Consistent marginals for the spin-(½, 1) XXZ chain with a field along x and a Dzyaloshinskii–Moriya term

Each cell n ∈ ℤ has spins aₙ and bₙ of lengths ½ and 1 (ħ = 1), and

H = Σₙ [aˣₙbˣₙ + aʸₙbʸₙ + bˣₙaˣₙ₊₁ + bʸₙaʸₙ₊₁ + 3 (aᶻₙbᶻₙ + bᶻₙaᶻₙ₊₁) − 0.75 (aˣₙ + bˣₙ) + 0.25 (aᶻₙbˣₙ − aˣₙbᶻₙ + bᶻₙaˣₙ₊₁ − bˣₙaᶻₙ₊₁)].

Bound the ground-state energy per cell, e, by requiring a cluster's density matrix to look translation invariant.

Gaps and percentages come from the printed, rounded numbers, unless stated otherwise.

On the consecutive sites b₁, a₂, b₂, sharing each term equally among its copies gives

K = aˣ₂bˣ₂ + aʸ₂bʸ₂ + bˣ₁aˣ₂ + bʸ₁aʸ₂ + 3 (aᶻ₂bᶻ₂ + bᶻ₁aᶻ₂) − (3/4) aˣ₂ − (3/8) (bˣ₁ + bˣ₂) + (1/4) (aᶻ₂bˣ₂ − aˣ₂bᶻ₂ + bᶻ₁aˣ₂ − bˣ₁aᶻ₂),

whose translates add up to H. The lowest of the 18 levels of K is −3.3453. So e ≥ −3.3453 (bounds are verified and rounded outwards). Averaged over translations, the true state has the same reduced density matrix (marginal) on b₁ and b₂, and minimizing ⟨K⟩ under that condition raises the bound to −3.3328. To see what matters, each row below requires one more operator to have the same mean on all its copies in the cluster. Each was picked for its gain and simplicity, from up to 13 tried at that step. Any last rows that gained almost nothing are left out.

operator | copies' means in the previous optimal density matrix | e ≥ | part of the full gain so far
bᶻₙ | 0.032, −0.032 | −3.3332 | 97%

The multipliers of these conditions add terms that cancel between translates. Rounded, they give the certificate

K′ = aˣ₂bˣ₂ + aʸ₂bʸ₂ + bˣ₁aˣ₂ + bʸ₁aʸ₂ + 3 aᶻ₂bᶻ₂ + 3 bᶻ₁aᶻ₂ − 0.75 aˣ₂ − 0.375 bˣ₁ − 0.375 bˣ₂ + 0.25 (aᶻ₂bˣ₂ − aˣ₂bᶻ₂) + 0.25 (bᶻ₁aˣ₂ − bˣ₁aᶻ₂) + 0.375 bᶻ₁ − 0.375 bᶻ₂.

The lowest of the 18 levels of K′ is −3.3332. So e ≥ −3.3332. The full −3.3328 uses all the conditions, in a separate certificate.

On a₁…b₂, equal shares give −3.429, and equal marginals on a₁b₁ and a₂b₂ give −3.295.

operator | copies' means in the previous optimal density matrix | e ≥ | part of the full gain so far | lost if only this row is dropped (from unrounded values)
bˣₙ | 0.14, 0.64 | −3.345 | 63% | 30%
(bᶻₙ)² | 0.908, 0.954 | −3.3326 | 72% | 25%
aᶻₙbᶻₙ | −0.449, −0.429 | −3.327 | 76% | 12%
aˣₙ | 0.08, −0.03 | −3.318 | 83% | 10%
aˣₙbᶻₙ | 0.09, −0.01 | −3.308 | 90% | 15%
aᶻₙbˣₙ − aˣₙbᶻₙ | 0.038, −0.032 | −3.299 | 97% | 8%
aᶻₙ | −0.030, −0.011 | −3.297 | 99% | 1%

Rounded, the multipliers of these conditions give

K″ = 0.5 (aˣ₁bˣ₁ + aʸ₁bʸ₁) + 0.5 (aˣ₂bˣ₂ + aʸ₂bʸ₂) + bˣ₁aˣ₂ + bʸ₁aʸ₂ + 0.35 aᶻ₁bᶻ₁ + 2.65 aᶻ₂bᶻ₂ + 3 bᶻ₁aᶻ₂ − 0.2 aˣ₁ − 0.55 aˣ₂ − 0.75 bˣ₁ + 0.3 (aᶻ₁bˣ₁ − aˣ₁bᶻ₁) − 0.05 (aᶻ₂bˣ₂ − aˣ₂bᶻ₂) + 0.25 (bᶻ₁aˣ₂ − bˣ₁aᶻ₂) − (bᶻ₁)² + (bᶻ₂)² + 0.35 aˣ₁bᶻ₁ − 0.35 aˣ₂bᶻ₂ − 0.2 aᶻ₁ + 0.2 aᶻ₂.

The lowest of the 36 levels of K″ is −3.2979. So e ≥ −3.298. The last row's −3.297 uses the multipliers before rounding, and the full −3.295 uses all the conditions, in separate certificates.

Matrix-product states of bond dimension χ give e ≤ −3.2566 (χ = 2) and −3.2572 (χ = 4 to 32). The best product state found has −3.0957, so the correlation energy is about 0.1615. The table's three lower bounds impose no condition, equal means for the terms of H, and equal marginals. The gap from the third to −3.2572 is given relative to the correlation energy.

best cluster tried of each length | states | no condition | terms of H | marginals | gap | time
b₁a₂b₂ | 18 | −3.3453 | −3.3453 | −3.3328 | 47% | 0.03 s
a₁…b₂ | 36 | −3.429 | −3.317 | −3.295 | 23% | 0.04 s
b₁…b₃ | 108 | −3.307 | −3.284 | −3.2671 | 6.1% | 0.2 s
a₁…b₃ | 216 | −3.351 | −3.276 | −3.2632 | 3.7% | 1 s

Hence −3.2632 ≤ e ≤ −3.2572. The lower bound comes from the marginals on a₁…b₃, by a separate certificate that is not printed. On a₁…b₃, operators outside H close 68% of the gap left at −3.276.

uncertified mean (a selection) | optimum on 3 spins | on 6 | trial state
aˣₙbˣₙ + aʸₙbʸₙ | −0.223 | −0.172 | −0.156
bˣₙaˣₙ₊₁ + bʸₙaʸₙ₊₁ | −0.223 | −0.172 | −0.169
aᶻₙbᶻₙ | −0.440 | −0.454 | −0.458
bᶻₙaᶻₙ₊₁ | −0.440 | −0.454 | −0.459
aˣₙ | −0.025 | −0.003 | 0.002
bˣₙ | 0.358 | 0.260 | 0.237
aᶻₙbˣₙ − aˣₙbᶻₙ | −0.0001 | −0.002 | 0.131
bᶻₙaˣₙ₊₁ − bˣₙaᶻₙ₊₁ | −0.0001 | −0.002 | −0.135

The optimum has entropy under 0.01 bits on b₁a₂b₂ but 1.06 on b₁, a drop that no translation-invariant state can have. On a₁…b₃ the drop is 1.2 bits.